Extinction rate of a population with infection, one-way infection, death by isolation and death by crowding

Each site of an infinite chain is empty (0) or holds a particle (1). Strings of adjacent sites change as follows:
1 → 0 at rate 1
10 → 11 and 01 → 11 at rate 0.25 each
10 → 11 at rate 0.25
010 → 000 at rate 1.5
111 → 101 at rate 0.5
Bound the gap α above the empty state: the supremum of the rates at which the mean particle number decays exponentially from every finite start.

Bounds are rounded outwards (lower ones down, upper ones up). Percentages come from the printed bounds.

Let [w] count the occurrences of a pattern w, with * for any site, and let a prime denote the expected rate of change. Empty sites can be eliminated, as in [10] = [1] − [11]. Then
[1]′ = −1.75[1] + 2.25[11] − 2[111]
[11]′ = 0.75[1] − 2.75[11] + 0.75[1*1] − 1.75[111]
[1*1]′ = 0.75[11] − 5[1*1] + 2.25[111] + 0.75[1**1] + 1.25[1*11] + [11*1] − 4[1111]
[111]′ = 0.75[11] + 0.75[1*1] − 5[111] + 0.5[1*11] + 0.25[11*1] − 1.75[1111]

Lower bounds. These equations need not close. It is enough to find a combination F, at least a multiple of the particle number, with F′ ≤ −γF in every finite configuration; then α ≥ γ.
- F = [1] has F′ = −1.75[1] + 2.25[11] − 2[111]. On the configurations 1, 11, 101, 111, 1001, 1011, 1101, 1111, −F′/F is 1.75, 0.63, 1.75, 0.92, 1.75, 1.00, 1.00, 1.06. In general −F′ − 0.62F = 0.005[1] + 1.125[010] + 0.875[111] ≥ 0, so α ≥ 0.62.
- F = 20[1] + 19[11] + [1*1] − 14[111] = 20[1] + 6[11] + 13[011] + [101] has F′ = −20.75[1] − 17[11] − 1.25[1*1] − [111] + 0.75[1**1] − 5.75[1*11] − 2.5[11*1] + 20.5[1111]. On the configurations 1, 11, 101, 111, 1001, 1011, 1101, 1111, −F′/F is 1.04, 0.99, 1.04, 1.16, 1.02, 1.07, 1.03, 1.13. In general −F′ − 0.97F = 0.26[1] + 1.37[101] + 1.52[111] + 0.75[0001] + 0.34[0010] + 13[0111] + 4.66[1011] + 1.75[1101] ≥ 0, so α ≥ 0.97.

Upper bounds. Ending the process once its particles span more than 3 sites only speeds the decay. The shapes 1, 11, 101, 111 then have the generator G = [[−3.25,0.75,0,0], [2,−2.75,0,0.75], [5,0,−6.5,0.75], [0,2,1.5,−4.25]]. The vector f = (10, 26, 13, 24) has −Gf = (13, 33.5, 16.5, 30.5) ≤ 1.30f, so α ≤ 1.30. Widths 2, 4, 6, 9, 12 with f optimized give 1.75, 1.134, 1.061, 1.05002, 1.04958 (the last in 4 s).

An F with F′ ≥ −γF likewise gives α ≤ γ. Linear programs over the patterns up to each length, verified in integers, give:
length | α ≥ | α ≤ | seconds
1 | 0.625 | 1.75 | 0.2
2 | 0.625 | 1.67 | 0.2
3 | 0.992 | 1.19 | 0.2
4 | 1.0477 | 1.076 | 0.3
5 | 1.04930 | 1.0557 | 0.4
6 | 1.04953 | 1.0514 | 0.7
8 | 1.04954 | 1.04976 | 14

So 1.04954 ≤ α ≤ 1.04958, a width of 0.0038% of the upper bound. Counts of single sites reach 60% of the upper bound.